Raising a lower bound with cutting planes, one fixed square at a time: one C–N π bond and one lone pair of glycolonitrile with its C3–N bond stretched to 2.00 Å

Glycolonitrile (C₂H₃NO, SMILES OCC#N, with its heavy atoms numbered from the left), with its C3–N bond stretched from 1.14 to 2.00 Å. We keep 4 electrons in 3 localized RHF/6-31G orbitals, and freeze the other 26. Filled in the mean field: 1 = s(N), 2 = π(C3–N). Empty: 3 = π*(C3–N).

Let a_p and b_p remove an up and a down electron from orbital p, and E_pq = a_p†a_q + b_p†b_q. Then H = Σ h_pq E_pq + ½ Σ (pq|rs) (E_pq E_rs − δ_qr E_ps) is defined by these rounded integrals, with h_pq = h_qp and (pq|rs) = (qp|rs) = (rs|pq). Any others are set to zero. That can drop small repulsion integrals, apart from their mean field, which we add to h. With that and the rounding, this H is only a model of the active space. Energies are in millihartree.
h11 = −2296, h22 = −1409, h33 = −1631, h12 = 6, h13 = 2, h23 = 254
(11|11) = 703, (11|22) = 341, (11|33) = 564, (22|22) = 420, (22|33) = 394, (33|33) = 534
(12|12) = 33, (13|13) = 102, (23|23) = 147
(11|13) = −2, (11|23) = −182, (22|12) = −2, (22|23) = 52, (33|23) = −98
(12|13) = −58

E₀ is the lowest energy of this finite-basis H for N↑ = 2 up and N↓ = 2 down electrons. Write u_p = a_p†a_p and d_p = b_p†b_p for the occupations. ⟨H⟩ is linear in the moments, the expectation values of normal-ordered products, which make up the reduced density matrices (RDMs). As H is real, we can take the state to be real, so that a product and its adjoint have the same moment. We also average every state over exchanging up and down, so that ⟨d1⟩ = ⟨u1⟩ and so on. Minimizing ⟨H⟩ over all values of the moments that meet a chosen set of necessary conditions is a semidefinite program, and gives a lower bound (the variational 2-RDM method, or bootstrap).

The N-representability conditions that we impose are:
- Sum rules: ⟨(N↑ − 2)X⟩ = ⟨(N↓ − 2)X⟩ = 0, where X is 1, a_p†a_q or b_p†b_q.
- Box bounds: a product of occupations has a moment between 0 and 1, and any other moment is within ±0.5.
- ⟨A†A⟩ ≥ 0 for each single operator A that is a product of one or two creators or annihilators.
- The square O†O has ⟨O†O⟩ ≥ 0 for every real combination O of the operators in a chosen basis, so that their moment matrix ⟨A†B⟩ is positive semidefinite. It has a block for each way of changing N↑ and N↓, up to exchanging them: a†a (with b†b and 1), a†b, aa, ba, a†a†, a†b†, a and a†. Complete blocks give the P (pair), Q (hole pair) and G (particle–hole) conditions. With only two holes, Q alone would already be exact.

This H is small enough to diagonalize, so we do that first. To make a trial state, we take the main kets of the exact lowest state, and optimize and round their amplitudes. This trial state, which we don't normalize, gives an upper bound. In its kets, pq creates the singlet pair a_p†b_q† + a_q†b_p†, and pp creates a_p†b_p†.
ψ = 20|11 22⟩ − 8|11 33⟩ − 3|11 23⟩ − |22 33⟩
Its energy is U ≈ −5053.280, and its correlation energy, counted from its first ket, is 64. The orbitals hold 2.00, 1.70 and 0.31 electrons, each rounded separately. By the gap we mean U minus the lower bound, and by a gain or loss a rise or fall of the lower bound. We also solve with complete blocks beforehand, and use that bound and E₀ to judge our progress and decide when to stop.

We start with the operators that come nearest to annihilating ψ, those whose ⟨A†A⟩ in ψ is under 0.1 times its average over all states with this number and spin:
Block a†a: a1†a2, a1†a3, b1†b2, b1†b3
Block a†b: a1†b1, a1†b2, a1†b3, a2†b2, a3†b3
Block aa: a3a2
Block ba: b3a2, b2a3
Block a†b†: a1†b1†, a1†b2†, a1†b3†, a2†b1†, a3†b1†
Block a†: a1†
The bound is then −5717.

Instead of enlarging the basis, we now add cutting planes: single conditions ⟨O†O⟩ ≥ 0, in which O has up to 4 terms with fixed coefficients. The most violated cut on a few operators is the lowest eigenvector of their moment matrix at the minimizer. We also try 1 − θ times that matrix plus θ times the trial state's, which favours an O that nearly annihilates ψ. The eigenvectors are scaled and rounded to integers.

If the square averages to −v at the minimizer and to s in ψ, then moving the minimizer a fraction v/(v + s) of the way to ψ satisfies the cut. So its gain has the ceiling gap × v/(v + s). At each step we search all the operators, in the basis or not, for small sets that give a violated cut, and shortlist up to ten by cheap estimates that use ψ. We make their cuts for θ = 0, 0.5, 0.8 and 0.95, and discard any that the minimizer satisfies. We try the rest by solving again, and keep the best. Those that we show or work through are picked afterwards: the winner, and a random sample that favours cuts from the same set. Choices are made before rounding, and ties or very near ties are broken arbitrarily. Gains, losses and computed bounds follow from the rounded gaps, so a very small gain or loss shows as zero. Moments, matrix entries, weights and other diagnostics are each rounded from unrounded values, so they can disagree in the last digits, or show as zero when small. Numbers are computed in floating point unless they are called proved. Proved bounds are rounded outwards, and the windows between them come from the printed numbers, as do percentages. By the minimizer we mean the optimal moments, taken near their analytic centre if they aren't unique.

Steps 1 to 6, showing only what we keep:
step | gap | θ | O | ⟨O†O⟩ | in ψ | ceiling | gain
1 | 664 | 0.8 | 3 b3a2 + 3 b2a3 − 3 b3a3 − b1a1 | −26 | 1.0 | 639 | 428
2 | 236.4 | 0.8 | 4 b3a3 + 2 b2a2 + b1a1 | −13 | 0.9 | 221 | 139.7
3 | 96.7 | 0.95 | 5 a2†b2† + 2 a3†b3† | −10 | 0 | 97 | 27.1
4 | 69.6 | 0 | 2 a1†b1† + a2†b2† − a2†b3† − a3†b2† | −6.5 | 0.53 | 64 | 22.4
5 | 47.2 | 0 | a1†b1 − a2†b1 | −1.0 | 0.15 | 41 | 11.9
6 | 35.3 | 0 | 2 a1†b1† + 2 a2†b2† + a3†b3† | −5.9 | 0.01 | 35 | 1.0

The dual solution is a certificate: it writes ⟨H⟩ as the bound plus nonnegative terms, such as weighted squares. A term's slack is its value in ψ, so the slacks add up to the gap and show where the bound, or ψ, falls short. In a tight certificate, an operator's square can therefore have a large weight only if the operator nearly annihilates ψ. A certificate's split into squares isn't unique, so squares that we quote in different places can come from different splits.

Step 7. The gap is 34.3. We try 20 cuts, and show 8.
Terms with most slack, taking at most one from each block: the square of b3a2 + b2a3 − b3a3 − 0.33 b1a1 with weight 153 has 16; the square of b3a3 + 0.5 b2a2 + 0.25 b1a1 with weight 202 has 11.
The minimizer has ⟨u2⟩ = 1 (0.85 in ψ) and ⟨a1†b1†b2a2⟩ = 0.12 (0.02 in ψ; coefficient 66 in ⟨H⟩, counting every term with this moment). For A = a1†b1† and B = a2†b2†,
⟨A†A⟩ = 1 − 2⟨u1⟩ + ⟨u1d1⟩ = 0
⟨A†B⟩ = ⟨a1†b1†b2a2⟩ = 0.117, ⟨B†B⟩ = 1 − 2⟨u2⟩ + ⟨u2d2⟩ = 0
In ψ, these entries are 0.0021; 0.0166, 0.133.
θ | O | ⟨O†O⟩ | in ψ | ceiling | gain
0 | A − B | −0.23 | 0.10 | 23.9 | 1.2
0.5 | 2A − B | −0.47 | 0.075 | 30 | 1.9
0.8 | 3A − B | −0.70 | 0.052 | 32 | 3.9
0.95 | 5A − B | −1.2 | 0.02 | 34 | 6.7
0 | 4 a1†a3 + b3†b1 | −1.3 | 0.55 | 24.1 | 2.0
0 | 4 b1†b3 + a3†a1 | −1.3 | 0.55 | 24.1 | 2.0
0 | 4 a1†b3 − a3†b1 | −1.3 | 0.55 | 24.1 | 2.0
0 | 4 a1†b1† + a3†b3† | −1.3 | 0.53 | 24.4 | 2.0
We keep the square of 5 a1†b1† − a2†b2†. To see why a1†b1† and a2†b2† go together, note that a1†b1†|22 33⟩ = a2†b2†|11 33⟩. These kets have amplitudes −1 and −8 in ψ, so they cancel in a1†b1† − 0.12 a2†b2†. Its square averages to 0.000003 in ψ, against 0.0021 for a1†b1† alone.

Step 8. The gap is 27.56. We try 18 cuts, and show 9.
Slack in each block or other part of the certificate, leaving out any that rounds to zero: box bounds 6.2, single operators 0.5, a†a 0.1, a†b 0.2, cuts 20.4, ba 0.1, a†b† 0.1.
The minimizer has ⟨u3a1†a2⟩ = −0.14 (0.00 in ψ; coefficient 0 in ⟨H⟩) and ⟨u1u3⟩ = 0.29 (0.15 in ψ). For A = a1†a3 and B = a2†a3,
⟨A†A⟩ = ⟨u3⟩ − ⟨u1u3⟩ = 0
⟨A†B⟩ = −⟨u3a1†a2⟩ = 0.143, ⟨B†B⟩ = ⟨u3⟩ − ⟨u2u3⟩ = 0.286
In ψ, these entries are 0.0021; 0, 0.15.
θ | O | ⟨O†O⟩ | in ψ | ceiling | gain
0 | 2A − B | −0.29 | 0.16 | 17.8 | 1.72
0.5 | 3A − B | −0.57 | 0.17 | 21.2 | 2.29
0.8 | 5A − B | −1.1 | 0.20 | 23.3 | 2.75
0.95 | 13A − B | −3.4 | 0.50 | 24.0 | 3.17
0.95 | 16 a1†b1 − a2†b1 | −4.3 | 0.15 | 26.6 | 3.22
0 | 3 a1†b1 − 3 a2†b2 − 2 a2†b1 | −2.3 | 0.77 | 20.6 | 2.29
0 | a1†b1† − a2†b3† | −0.17 | 0.033 | 23.1 | 2.69
0 | a1†b1† − a3†b2† | −0.17 | 0.033 | 23.1 | 2.69
0.8 | 4 a2†b2† − 3 a1†b2† − 3 a2†b1† + 2 a3†b3† | −7.4 | 0.13 | 27.1 | 0.00
We keep the square of 16 a1†b1 − a2†b1.

Step 9. The gap is 24.34. We try 13 cuts, and show 6.
The minimizer has ⟨a2†b2†b3a3⟩ = −0.5 (−0.33 in ψ; coefficient 294 in ⟨H⟩). For A = b3a3 and B = b2a2,
⟨A†A⟩ = ⟨u3d3⟩ = 0.2857
⟨A†B⟩ = ⟨a2†b2†b3a3⟩ = −0.5, ⟨B†B⟩ = ⟨u2d2⟩ = 0.714
In ψ, these entries are 0.1346; −0.3313, 0.830.
θ | O | ⟨O†O⟩ | in ψ | ceiling | gain
0 | 3A + 2B | −0.57 | 0.56 | 12.3 | 2.02
0.5 | 2A + B | −0.14 | 0.043 | 18.6 | 2.73
0.8 | 7A + 3B | −0.57 | 0.15 | 19.3 | 0.69
0.5 | 2 a2†b3 − a3†b2 | −0.14 | 0.033 | 19.7 | 3.20
0.5 | a1†b1† − a2†b3† | −0.17 | 0.033 | 20.4 | 2.68
0 | a1†b1† − a2†b3† − a3†b2† | −0.34 | 0.10 | 18.8 | 2.68
We keep the square of 2 a2†b3 − a3†b2. Note that a2†b3|11 33⟩ = −a3†b2|11 22⟩. These kets have amplitudes −8 and 20 in ψ, so they cancel in a2†b3 − 0.4 a3†b2. Its square averages to 0 in ψ, against 0.13 for a2†b3 alone.

Step 10. The gap is 21.14. We try 13 cuts, and show 7.
The minimizer has ⟨a1†b1†b3a2⟩ = 0.05 (−0.01 in ψ; coefficient −232 in ⟨H⟩) and ⟨a2†a3⟩ = 0.01 (−0.07 in ψ; coefficient 1016 in ⟨H⟩). For A = a1†b1†, B = a2†b3†, C = a3†b2† and D = a2†b2†,
⟨A†A⟩ = 1 − 2⟨u1⟩ + ⟨u1d1⟩ = 0
⟨A†B⟩ = ⟨a1†b1†b3a2⟩ = 0.0524, ⟨B†B⟩ = 1 − ⟨u2⟩ − ⟨u3⟩ + ⟨u2d3⟩ = 0
⟨A†C⟩ = ⟨a1†b1†b3a2⟩ = 0.052, ⟨B†C⟩ = ⟨a2†b3†b2a3⟩ = 0, ⟨C†C⟩ = 1 − ⟨u2⟩ − ⟨u3⟩ + ⟨u2d3⟩ = 0
⟨A†D⟩ = ⟨a1†b1†b2a2⟩ = 0.017, ⟨B†D⟩ = −⟨a2†a3⟩ + ⟨d2a2†a3⟩ = −0.046, ⟨C†D⟩ = −⟨a2†a3⟩ + ⟨d2a2†a3⟩ = −0.046, ⟨D†D⟩ = 1 − 2⟨u2⟩ + ⟨u2d2⟩ = 0.167
In ψ, these entries are 0.002; −0.0062, 0.0186; −0.0062, 0.0186, 0.019; 0.0166, −0.0497, −0.05, 0.133.
θ | O | ⟨O†O⟩ | in ψ | ceiling | gain
0 | 2A − 2B − 2C − D | −1.1 | 0.07 | 19.9 | 2.66
0.8 | 4A − 3B − 3C − 2D | −3.2 | 0.07 | 20.7 | 2.58
0.95 | 7A − 5B − 5C − 4D | −9.3 | 0.05 | 21.0 | 2.63
0.8 | 15 a1†b3 + a2†b1 | −1.4 | 0.80 | 13.5 | 0.45
0.5 | a1†b1† − a2†b3† | −0.10 | 0.033 | 15.9 | 1.68
0.5 | 2 a1†b1† − a2†b3† − a3†b2† | −0.42 | 0.13 | 16.1 | 1.68
0.5 | a1†b1† − a3†b2† | −0.10 | 0.033 | 15.9 | 1.68
We keep the square of 2 a1†b1† − 2 a2†b3† − 2 a3†b2† − a2†b2†. Note that a2†b3†|11 23⟩ = −a2†b2†|11 33⟩. These kets have amplitudes −3 and −8 in ψ, so they cancel in a2†b3† + 0.38 a2†b2†. Its square averages to less than 0.00001 in ψ, against 0.019 for a2†b3† alone.

Step 11. The gap is 18.48. We try 12 cuts, and show 6.
Slack by part: box bounds 0.1, single operators 1.1, a†b 0.4, cuts 16.6, ba 0.1, a†b† 0.2.
The minimizer has ⟨a2†a3⟩ = 0.02 (−0.07 in ψ; coefficient 1016 in ⟨H⟩). For A = a2†b2, B = a3†b3 and C = a2†b3,
⟨A†A⟩ = ⟨u2⟩ − ⟨u2d2⟩ = 0
⟨A†B⟩ = −⟨a2†b3†b2a3⟩ = 0, ⟨B†B⟩ = ⟨u3⟩ − ⟨u3d3⟩ = 0
⟨A†C⟩ = ⟨a2†a3⟩ − ⟨d2a2†a3⟩ = 0.0742, ⟨B†C⟩ = −⟨d3a2†a3⟩ = −0.074, ⟨C†C⟩ = ⟨u3⟩ − ⟨u2d3⟩ = 0.167
In ψ, these entries are 0.019; −0.0186, 0.019; 0.05, −0.05, 0.133.
θ | O | ⟨O†O⟩ | in ψ | ceiling | gain
0 | 3A − 3B − 2C | −1.1 | 0.01 | 18.3 | 4.17
0.95 | 4A − 4B − 3C | −2.1 | 0 | 18.5 | 5.07
0.95 | 5 a2†b2 − 2 a2†b3 | −0.82 | 0.002 | 18.4 | 3.12
0.95 | 5 b3a2 − 2 b3a3 | −0.82 | 0.062 | 17.2 | 3.12
0 | 3 b2a3 − b3a3 | −0.28 | 0.023 | 17.1 | 2.93
0 | 3 a2†b3† + 3 a3†b2† + 2 a2†b2† | −1.1 | 0.01 | 18.3 | 4.17
We keep the square of 4 a2†b2 − 4 a3†b3 − 3 a2†b3. Note that a2†b2|11 23⟩ = a2†b3|11 33⟩. These kets have amplitudes −3 and −8 in ψ, so they cancel in a2†b2 − 0.38 a2†b3. Its square averages to less than 0.00001 in ψ, against 0.019 for a2†b2 alone.

Step 12. The gap is 13.41. We try 22 cuts, and show 9.
Slack by part: a†b 0.6, cuts 12.8.
The minimizer has ⟨a2†a3⟩ = 0.03 (−0.07 in ψ; coefficient 1016 in ⟨H⟩) and ⟨u2⟩ = 0.78 (0.85 in ψ). For A = a2†b2 and B = a2†b3,
⟨A†A⟩ = ⟨u2⟩ − ⟨u2d2⟩ = 0.0777
⟨A†B⟩ = ⟨a2†a3⟩ − ⟨d2a2†a3⟩ = 0.1300, ⟨B†B⟩ = ⟨u3⟩ − ⟨u2d3⟩ = 0.141
In ψ, these entries are 0.018634; 0.04969, 0.1325.
θ | O | ⟨O†O⟩ | in ψ | ceiling | gain
0 | 4A − 3B | −0.61 | 0.30 | 9.0 | 3.80
0.5 | 3A − 2B | −0.30 | 0.10 | 10.1 | 3.23
0.8 | 2A − B | −0.068 | 0.0083 | 12.0 | 1.58
0.95 | 5A − 2B | −0.094 | 0.0021 | 13.1 | 0.36
0.5 | 3 u3 − 3 d3 + 2 a2†a3 − 2 b2†b3 | −0.59 | 0.20 | 10.0 | 1.68
0.8 | 2 a3†b3 + a2†b3 | −0.068 | 0.0083 | 12.0 | 1.58
0.8 | 2 b3a2 − b3a3 | −0.068 | 0.019 | 10.5 | 1.58
0 | 4 b2a3 − 3 b3a3 | −0.61 | 0.35 | 8.5 | 3.79
0.8 | 3 a2†b2† + 2 a2†b3† + a3†b3† | −0.79 | 0.008 | 13.3 | 0.00
We keep the square of 4 a2†b2 − 3 a2†b3.

Step 13. The gap is 9.61. We try 7 cuts, and show 4.
Slack by part: a†b 0.6, cuts 9.0.
Terms with most slack: the square of b3a2 + b2a3 − b3a3 − 0.33 b1a1 with weight 51 has 5.4; the square of a2†b2 − 0.75 a2†b3 with weight 100 has 1.9.
The minimizer has ⟨d3a2†a3⟩ = 0.13 (0.05 in ψ; coefficient −392 in ⟨H⟩). For A = b3a2 and B = b3a3,
⟨A†A⟩ = ⟨u2d3⟩ = 0.1166
⟨A†B⟩ = ⟨d3a2†a3⟩ = 0.12565, ⟨B†B⟩ = ⟨u3d3⟩ = 0.1278
In ψ, these entries are 0.021; 0.050, 0.135.
θ | O | ⟨O†O⟩ | in ψ | ceiling | gain
0 | A − B | −0.0069 | 0.056 | 1.05 | 0.69
0 | a2†b2 − a2†b3 | −0.0069 | 0.052 | 1.13 | 0.73
0 | a2†b3 + a3†b3 | −0.0069 | 0.052 | 1.13 | 0.73
0 | a2†b2† + a2†b3† | −0.0069 | 0.052 | 1.13 | 0.73
We keep the square of a2†b2 − a2†b3.

Step 14. The gap is 8.88. We try 12 cuts, and show 6.
For A = a1†b1† and B = a3†b3†,
⟨A†A⟩ = 1 − 2⟨u1⟩ + ⟨u1d1⟩ = 0.00003
⟨A†B⟩ = ⟨a1†b1†b3a3⟩ = −0.027, ⟨B†B⟩ = 1 − 2⟨u3⟩ + ⟨u3d3⟩ = 0.67
In ψ, these entries are 0.00207; −0.0414, 0.828.
θ | O | ⟨O†O⟩ | in ψ | ceiling | gain
0 | 21A + B | −0.45 | 0.002 | 8.8 | 0.46
0.5 | 20A + B | −0.40 | 0 | 8.9 | 0.48
0 | 8 a1†a3 + 7 a1†a2 − b2†b1 | −0.20 | 0.25 | 3.9 | 0.47
0.5 | 8 a1†b1† − a2†b2† | −0.079 | 0 | 8.9 | 0.65
0.5 | 8 a1†b1† − a2†b3† | −0.14 | 0.25 | 3.2 | 0.41
0.95 | 4 a2†b2† + 2 a2†b3† + 2 a3†b2† + a3†b3† | −1.5 | 0 | 8.9 | 0.00
We keep the square of 8 a1†b1† − a2†b2†. Since a1†b1† puts an electron into the nearly full s(N), it nearly annihilates ψ, and its square averages to only 0.0021 there.

Step 15. The gap is 8.23. We try 17 cuts, and show 6.
The minimizer has ⟨u1d2⟩ = 0.75 (0.85 in ψ). For A = a1†b2† and B = a2†b2†,
⟨A†A⟩ = 1 − ⟨u1⟩ − ⟨u2⟩ + ⟨u1d2⟩ = 0
⟨A†B⟩ = −⟨a1†a2⟩ + ⟨d2a1†a2⟩ = 0.02725, ⟨B†B⟩ = 1 − 2⟨u2⟩ + ⟨u2d2⟩ = 0.126
In ψ, these entries are 0; 0, 0.13.
θ | O | ⟨O†O⟩ | in ψ | ceiling | gain
0 | 4A − B | −0.092 | 0.13 | 3.4 | 0.09
0.5 | 8A − B | −0.31 | 0.13 | 5.8 | 0.16
0.8 | 18A − B | −0.86 | 0.13 | 7.1 | 0.19
0 | 4 a2†b1† − a2†b2† | −0.092 | 0.13 | 3.4 | 0.09
0 | 3 a2†b2† + a2†b3† + a3†b2† + a3†b3† | −0.75 | 0.008 | 8.1 | 0.00
0.8 | 8 a3†b1† + a3†b2† | −0.19 | 0.019 | 7.5 | 0.10
We keep the square of 18 a1†b2† − a2†b2†. Since a1†b2† puts an electron into the nearly full s(N), it nearly annihilates ψ, and its square averages to about 0 there.

Step 16. The gap is 8.04. We try 15 cuts, and show 6.
The minimizer has ⟨u2d2⟩ = 0.63 (0.83 in ψ). For A = a1†b1† and B = a2†b2†,
⟨A†A⟩ = 1 − 2⟨u1⟩ + ⟨u1d1⟩ = 0.003142
⟨A†B⟩ = ⟨a1†b1†b2a2⟩ = 0.020424, ⟨B†B⟩ = 1 − 2⟨u2⟩ + ⟨u2d2⟩ = 0.1257
In ψ, these entries are 0.0020704; 0.016563, 0.1325.
θ | O | ⟨O†O⟩ | in ψ | ceiling | gain
0 | 6A − B | −0.0063 | 0.0083 | 3.5 | 0.10
0.5 | 7A − B | −0.0063 | 0.0021 | 6.0 | 0.11
0.8 | 15A − 2B | −0.016 | 0.0021 | 7.1 | 0.05
0.5 | 39 a1†b1 − a2†b1 | −0.35 | 0.15 | 5.6 | 0.07
0 | 3 a2†b3 − a2†b2 − a3†b2 + a3†b3 | −0.75 | 0.008 | 8.0 | 0.00
0.8 | 22 a2†b2† + 9 a3†b3† | −0.25 | 0.033 | 7.1 | 0.02
We keep the square of 7 a1†b1† − a2†b2†.

With 16 cuts, the bound is −5061.21 and the gap is 7.93. We stop here to keep the program small. These are the cuts' weights in the final certificate, and what each is now worth:
step | gain when added | weight now | loss if removed now
1 | 428 | 0.15 | 0.25
2 | 139.7 | 0 | 0.00
3 | 27.1 | 1.4 | 1.29
4 | 22.4 | 0 | 0.00
5 | 11.9 | 0 | 0.00
6 | 1.0 | 51 | 26.6
7 | 6.7 | 3.7 | 0.30
8 | 3.22 | 0.50 | 0.26
9 | 3.20 | 16 | 0.65
10 | 2.66 | 14 | 10.77
11 | 5.07 | 5.5 | 7.62
12 | 3.80 | 0 | 0.00
13 | 0.73 | 108 | 0.87
14 | 0.65 | 0 | 0.00
15 | 0.19 | 0.22 | 0.20
16 | 0.11 | 18 | 0.11
Putting the cuts' terms into the basis instead (10 more operators), so that the solver can choose the coefficients, leaves a gap of 0.249.

For comparison, we can always take the most violated cut that we find, with θ = 0. That gives these cuts and gaps: b1a1 − b3a2 − b2a3 + b3a3 → 432; a1†b1† + a2†b2† + a2†b3† + a3†b2† → 233.2; a1†b1† − a2†b2† − a3†b3† → 220.7; 2 a2†b2† − a1†b2† − a2†b1† + a3†b3† → 208.8; a1†b3 + a2†b3 − a3†b1 − a3†b2 → 194.4; 2 b3a3 + b1a1 − b2a1 − b1a2 → 193.3; a1†a2 − b2†b1 → 190.5; a1†a2 − u3 + b1†b2 − d3 → 186.7; 2 a2†a3 + b3†b2 − d3 → 182.0; 2 a2†a3 + u2 + b2†b3 + b3†b2 → 164.1. After as many cuts, the search above had 18.48.

Completing every block, which gives all of P, Q and G, would leave a gap of 0.249. Adding the T1 and T2 conditions as well, ⟨O†O + OO†⟩ ≥ 0 for every cubic O, would leave 0.249.

For a proof in whole numbers, we take the conditions that we chose, and leave out operators or split blocks wherever that loses little. We then search for whole numbers near their sum-of-squares certificate for 20⟨H⟩, by lattice reduction and simulated annealing, having found nothing good enough for 2⟨H⟩, 4⟨H⟩ or 10⟨H⟩. Each Gram matrix Z below is given by its lower triangle. It is positive semidefinite, since in Gaussian elimination every pivot is positive, and so Σ Z_AB ⟨A†B⟩ ≥ 0.

a1†b3†: 8966
a3†b1†: 2040 8917
a2†b1†: −1174 −2340 6030
a1†b2†: −2352 −1146 660 5981
a1†b1†: −51 −29 −126 −42 151
Pivots: 8966, 8453, 5368, 5312, 147

Single squares, with |O|² = O†O: 10|16 a1†b1 − a2†b1|² + 345|2 a2†b3 − a3†b2|² + 111|4 a2†b2 − 4 a3†b3 − 3 a2†b3|² + 2176|a2†b2 − a2†b3|² + 1020|2 a1†b1† + 2 a2†b2† + a3†b3†|² + 21|5 a2†b2† + 2 a3†b3†|² + 155|5 a1†b1† − a2†b2†|² + 290|2 a1†b1† − 2 a2†b3† − 2 a3†b2† − a2†b2†|² + 4|18 a1†b2† − a2†b2†|² + 295|7 a1†b1† − a2†b2†|²
Sum rules: (N↑ − 2)(−18552 + 10546 u1 + 1774 u2 − 9920 a2†a3 + 7934 u3 − 6660 d1 + 7003 d2 − 5176 b2†b3 + 11337 d3)
Subtract the averages of all these from 20⟨H⟩. For example, these coefficients of 20⟨H⟩ split as follows:
⟨a2†a3⟩: 20320 = −9336 (single squares) + 9384 (a†b†) + 20272 (sum rules)
⟨u1a2†a3⟩: −9920 = −9920 (sum rules)
⟨d1a2†a3⟩: −14560 = −9384 (a†b†) − 5176 (sum rules)
⟨a1†b1†b3a3⟩: 4080 = 4080 (single squares)
⟨d2a2†a3⟩: 4160 = 9336 (single squares) − 5176 (sum rules)
⟨a2†b2†b3a3⟩: 5880 = 5880 (single squares)
⟨d3a2†a3⟩: −7840 = −2664 (single squares) − 5176 (sum rules)
The remainder is −100788 − 441⟨u1d1⟩ + 172⟨u2u3⟩ + 15⟨u3d3⟩ + 16⟨d1a1†a2⟩ − 16⟨d2a1†a2⟩ + 8⟨a2†b3†b2a3⟩, which by the box bounds is at least −101249.
So E₀ ≥ −101249/20. The computed bound was −5061.21, so this shorter proof gives up 1.24.

With the trial state, we have proved −5062.45 ≤ E₀ ≤ −5053.27, a window of 9.18, or 14% of ψ's correlation energy. Our earlier diagonalization gave E₀ ≈ −5053.53, so the lower bound is off by 8.92 and the upper by 0.26.